The saturation field of a spin-(1, ½) Heisenberg strip with two sites and two triangles per cell

Each cell n ∈ ℤ has spins aₙ and bₙ of lengths 1 and ½ (ħ = 1), and

H = H₀ − h Sᶻ_total, with H₀ = Σₙ [aₙ·bₙ + bₙ·aₙ₊₁ + 2 (aₙ·aₙ₊₁ + aₙ·aₙ₊₂)].

Bracket h_sat, the least h at which the polarized state is a ground state.

Upper bounds are rounded up.

The polarized state has ⟨H₀⟩ = 2 × 1/2 + 2 × 2 × 1 = 5 per cell. A magnon (one spin lowered by a step) of momentum k costs an eigenvalue of h + T, where the Hermitian matrix T has

T_aa = −9 + 4 cos k + 4 cos 2k, T_bb = −2, T_ab = 0.5√2 (1 + e^(−ik)).

With u = cos k, det(h + T) = h² + 8u²h + 4uh − 15h − 16u² − 9u + 25. This is h(h − 3) at k = 0 and (h − 9)(h − 2) at k = π. Over all k, the largest root in h occurs at k ≈ 0.579π. Below it a magnon lowers the energy, so h_sat ≥ h₁ ≈ 13.56508.

For each spin let ν = s − Sᶻ and β = S⁺/√(2s). Then, summing the quadratic form over sites, H = const + β†(h + T)β + V, with

V = Σₙ [ν(aₙ)ν(bₙ) + ν(bₙ)ν(aₙ₊₁) + 2 [ν(aₙ)ν(aₙ₊₁) + ν(aₙ)ν(aₙ₊₂)] + (h − 9) ν(aₙ)(ν(aₙ) − 1)/2].

Every part is nonnegative at h₁, so h_sat = h₁ exactly.

For comparison, H is the sum of the translates of

K = (1/2) (a₁·b₁ + a₂·b₂ + b₁·a₂ + b₂·a₃) + a₁·a₂ + a₂·a₃ + 2 a₁·a₃ − h[(1/3) (aᶻ₁ + aᶻ₂ + aᶻ₃) + (1/2) (bᶻ₁ + bᶻ₂)],

whose polarized state lies below all its states with 1, 2, 3 and 4 magnons beyond h ≈ 15.8043, 12.804, 9.204 and 7.287 respectively (no larger number needs more than the highest of these), so h_sat ≤ 15.805. Adding to K the best terms that cancel between translates gives 13.56509.

With coupling g on aₙ·aₙ₊₁ + aₙ·aₙ₊₂, the cluster a₁…b₃ confirms each h₁ as h_sat to 0.00001:

g | h₁ | reached at
−2 | 3 | k = 0
0.5 | 4.4517 | k ≈ 0.547π
1 | 7.3913 | k ≈ 0.573π
3 | 19.7922 | k ≈ 0.580π
4 | 26.0312 | k ≈ 0.580π
6 | 38.5205 | k ≈ 0.580π